A one-dimensional cluster A₂B₂ with contact forces

The real line holds two bosons A of mass 1 and two bosons B of mass 9. H = Σpᵢ²/2mᵢ + Σgᵢⱼδ(xᵢ − xⱼ) over six pairs (ħ = 1), where g(AA) = −1, g(AB) = −1 and g(BB) = −4. Is A₂B₂ stable, and where is the bottom E of its spectrum?

Decimal bounds, including those on the margin of stability, are rounded outwards (lower ones down, upper ones up). Percentages come from the printed bounds.

A pair of reduced mass μ has the cusp exp(−κ|x|), with κ = −μg: κ(AA) = 1 × 1/2 = 1/2, κ(AB) = 1 × 9/10 = 9/10 and κ(BB) = 4 × 9/2 = 18. So A₂ is bound at −½ × 1/2 × 1 = −1/4, AB is bound at −½ × 9/10 × 1 = −9/20 and B₂ is bound at −½ × 18 × 4 = −36.

Hall–Post: the internal kinetic energy is the sum of the pairs' relative ones with weights (mᵢ + mⱼ)/20, and each weight divides that pair's energy. That gives E ≥ −(1/4)/(1/10) − 4 × (9/20)/(1/2) − 36/(9/10) = −461/10 = −46.1000.

Barta: E is at least the least Hψ/ψ of any positive ψ. The product ψ of the six cusps cancels every δ, and decays in each gap at the rate a = Σκ of the pairs spanning it. With vᵢ = −∂ᵢ ln ψ/mᵢ, the four orderings up to reflection have
ordering | a | v | Hψ/ψ = −Σ½mv² | probability, rounded to sum to 1
AABB | 23/10, 18/5, 99/5 | −23/10, −13/10, −9/5, 11/5 | −529/200 − 169/200 − 729/50 − 1089/50 = −797/20 | 0.5126
ABAB | 23/10, 203/10, 99/5 | −23/10, −2, 1/2, 11/5 | −529/200 − 18 − 1/8 − 1089/50 = −851/20 | 0.0909
ABBA | 23/10, 203/10, 23/10 | −23/10, −2, 2, 23/10 | −529/200 − 18 − 18 − 529/200 = −4129/100 | 0.3912
BAAB | 99/5, 203/10, 99/5 | −11/5, −1/2, 1/2, 11/5 | −1089/50 − 1/8 − 1/8 − 1089/50 = −4381/100 | 0.0053
The least value, in BAAB, proves E ≥ −4381/100 = −43.8100. The probabilities go as 1/Πa, halved for ABBA and BAAB with no separate mirror image, and averaging with their unrounded values gives E ≤ −40.6797.

The v need not be a gradient. Squaring ∂ᵢ + mᵢvᵢ proves E ≥ −max Σ½mv² whenever the separation speeds of two neighbours, before and after their exchange, add up to at least −2g: 2 for AA, 2 for AB and 8 for BB. The optimum rounds to this, with v reversed and negated in mirror images.
ordering | v | Σ½mv²
AABB | −2.51, −1.51, −1.78, 2.22 | 40.7257
ABAB | −2.32, −1.94, 0.33, 2.16 | 40.67705
ABBA | −2.17, −2, 2, 2.17 | 40.7089
BAAB | −2.12, −0.5, 0.5, 2.12 | 40.6996
In AABB, for instance, AA has 2 × 1 = 2, AB has −0.27 + 2.27 = 2 with ABAB and BB has 2 × 4 = 8. Hence E ≥ −40.7257.

For an upper bound, let the rate in a gap depend freely on the two groups that it separates: a = 2.3 for A–AB₂, 19.9 for B–A₂B, 3.8 for A₂–B₂ and 20.2 for AB–AB.
ordering | probability | v | Σ½mv² | contacts Σga
AABB | 0.4968 | −2.3, −1.5, −161/90, 199/90 | 40.17 | −2.3 − 3.8 − 79.6 = −85.7
ABAB | 0.0935 | −2.3, −179/90, 0.3, 199/90 | 42.49 | −2.3 − 20.2 − 19.9 = −42.4
ABBA | 0.4043 | −2.3, −179/90, 179/90, 2.3 | 40.89 | −2.3 − 80.8 − 2.3 = −85.4
BAAB | 0.0054 | −199/90, −0.3, 0.3, 199/90 | 44.09 | −19.9 − 20.2 − 19.9 = −60
The unrounded entries give E ≤ −40.6928, and sums of 3, 8 and 24 such functions, with identical particles told apart and then symmetrized, give −40.6991, −40.7003 and −40.7015 (0.88 s).

Against E ≤ −40.7015, relative gaps are 13% for Hall–Post, 7.6% for Barta and 0.030% for the unrounded v, whose bound is −40.7137 (10 ms). Uncertified, the optimum's multipliers (and the trial state) give probability 0.471 (0.486) to AABB, 0.428 (0.414) to ABBA and 0.095 (0.094) to ABAB, the trial state's three likeliest orderings, while ⟨δ⟩ is 1.29 (1.27) for AA, 1.98 (1.98) for AB and 18.05 (18.05) for BB.

The same bound on the fragments gives thresholds of at least −37.8023 for A + AB₂, −145/4 for A₂ + B₂, at least −1.5439 for B + A₂B and −9/10 for AB + AB. So A₂B₂ is stable, by at least 2.8992, or about 7.1% of |E|.